Weighted Anderson clusters for a spin-½ Heisenberg strip with three sites, one square and one hexagon per cell

Each cell n ∈ ℤ has spins aₙ, bₙ and cₙ of length ½ (ħ = 1), and

H = Σₙ [aₙ·aₙ₊₁ + bₙ·bₙ₊₁ + aₙ·bₙ₊₁ + bₙ·cₙ₊₁ + cₙ·aₙ₊₂].

Bound the ground-state energy per cell, e, by sharing each coupling among its copies in a finite cluster, equally and then optimally.

Gaps come from the printed, rounded bounds.

If the translates of K add up to H, then e is at least K's lowest level. All bounds are verified and rounded outwards. On the consecutive sites a₁, b₁, c₁, a₂, b₂, c₂, a₃ (written a₁…a₃), equal shares give

K = (1/2) (a₁·a₂ + a₂·a₃) + b₁·b₂ + a₁·b₂ + b₁·c₂ + c₁·a₃.

The sectors of K begin at −2.4923 for total spin ½ (14 multiplets), −1.685 for 3/2 (14), −0.486 for 5/2 (6) and 1.25 for 7/2 (1). So e ≥ −2.493.

On b₁…a₄, equal shares give

K = (1/2) (a₂·a₃ + a₃·a₄ + b₁·b₂ + b₂·b₃ + b₁·c₂ + b₂·c₃ + c₁·a₃ + c₂·a₄) + a₂·b₃.

The sectors of K begin at −2.2281 for total spin ½ (42 multiplets), −1.787 for 3/2 (48), −1.064 for 5/2 (27), −0.125 for 7/2 (8) and 1.25 for 9/2 (1). So e ≥ −2.229.

The lowest multiplet has ⟨a₂·a₃⟩ = −0.13 and ⟨a₃·a₄⟩ = −0.32; ⟨b₁·b₂⟩ = −0.32 and ⟨b₂·b₃⟩ = −0.13; ⟨b₁·c₂⟩ = −0.46 and ⟨b₂·c₃⟩ = −0.60; ⟨c₁·a₃⟩ = −0.60 and ⟨c₂·a₄⟩ = −0.46. To first order, moving part of a positive coupling to a copy with a higher mean raises the level. Optimizing and rounding gives

K = 0.6 a₂·a₃ + 0.4 a₃·a₄ + 0.4 b₁·b₂ + 0.6 b₂·b₃ + a₂·b₃ + 0.9 b₁·c₂ + 0.1 b₂·c₃ + 0.1 c₁·a₃ + 0.9 c₂·a₄.

The sectors of K begin at −2.1283 for total spin ½, −2.057 for 3/2, −1.585 for 5/2, −0.194 for 7/2 and 1.25 for 9/2. So e ≥ −2.129. This cluster's −2.127 in the table below uses the shares before rounding.

Matrix-product states of bond dimension χ give e ≤ −1.110 (χ = 2), −1.299 (χ = 4), −1.496 (χ = 8), −1.574 (χ = 16), −1.627 (χ = 32) and −1.639 (χ = 48). For 11 of the 22 clusters tried, picked by their results, the table has the lower bound with equal shares, that level's total spin, and the bound with optimized shares. A gap is the distance to −1.639 as a fraction of |e| ≈ 1.639.

cluster | spins | states | equal shares | total spin | gap | optimized | gap | time
a₁…a₃ | 7 | 128 | −2.493 | ½ | 52% | −2.491 | 52% | 0.02 s
b₁…c₃ | 8 | 256 | −2.464 | 0 | 50% | −2.444 | 49% | 0.05 s
b₁…a₄ | 9 | 512 | −2.229 | ½ | 36% | −2.127 | 30% | 0.06 s
a₁…a₄ | 10 | 1024 | −2.033 | 1 | 24% | −1.962 | 20% | 0.2 s
b₁…b₄ | 10 | 1024 | −2.033 | 1 | 24% | −1.962 | 20% | 0.1 s
c₁…c₄ | 10 | 1024 | −2.073 | 1 | 26% | −1.949 | 19% | 0.2 s
a₁…b₄ | 11 | 2048 | −2.005 | ½ | 22% | −1.855 | 13% | 0.1 s
b₁…a₅ | 12 | 4096 | −1.947 | 1 | 19% | −1.841 | 12% | 0.2 s
c₁…c₅ | 13 | 8192 | −1.863 | ½ | 14% | −1.829 | 12% | 0.3 s
a₁…a₅ | 13 | 8192 | −1.911 | ½ | 17% | −1.816 | 11% | 0.4 s
a₁…b₅ | 14 | 16384 | −1.925 | 0 | 17% | −1.797 | 9.6% | 2 s

So −1.797 ≤ e ≤ −1.639. The lower bound comes from the row a₁…b₅, by a separate certificate that is not printed. Optimized, a₁…b₄ already beats the −1.863 of 13 spins with equal shares.

On a₁…b₅, the rounded shares below, listed from left to right, prove e ≥ −1.799. This cluster's −1.797 in the table above uses the shares before rounding. At the optimum, some state of the lowest level gives all copies of a term one mean. The means are uncertified.

term | copies' means at equal shares | new shares | common mean at the optimum | trial state
aₙ·aₙ₊₁ | −0.62, −0.16, −0.18, −0.39 | 0.05, 0.21, 0.45, 0.29 | −0.275 | −0.265
bₙ·bₙ₊₁ | −0.39, −0.18, −0.16, −0.62 | 0.29, 0.45, 0.21, 0.05 | −0.275 | −0.265
aₙ·bₙ₊₁ | −0.22, −0.25, −0.25, −0.22 | 0.28, 0.22, 0.22, 0.28 | −0.361 | −0.302
bₙ·cₙ₊₁ | −0.47, −0.44, −0.62 | 0.25, 0.51, 0.24 | −0.443 | −0.404
cₙ·aₙ₊₂ | −0.62, −0.44, −0.47 | 0.24, 0.51, 0.25 | −0.443 | −0.404

Periodic rings have the uncertified energies per cell −1.5472 for 3 cells (above [−1.797, −1.639]), −1.4568 for 4 (above) and −1.7153 for 5 (inside).

With coupling J on cₙ·aₙ₊₂, the cluster b₁…a₄ has these rounded best shares. The upper bounds use χ ≤ 16.

J | equal-share bound | shares of aₙ·aₙ₊₁ | bₙ·bₙ₊₁ | bₙ·cₙ₊₁ | cₙ·aₙ₊₂ | e ≥ | e ≤
0.25 | −2.014 | 0.9, 0.1 | 0.5, 0.5 | 0.4, 0.6 | 0, 0.25 | −1.868 | −1.448
0.5 | −2.045 | 0.8, 0.2 | 0.5, 0.5 | 0.7, 0.3 | 0, 0.5 | −1.928 | −1.452
1.5 | −2.536 | 0.5, 0.5 | 0.25, 0.75 | 1, 0 | 0.25, 1.25 | −2.398 | −1.818
2 | −2.881 | 0.4, 0.6 | 0.2, 0.8 | 1, 0 | 0.3, 1.7 | −2.709 | −2.126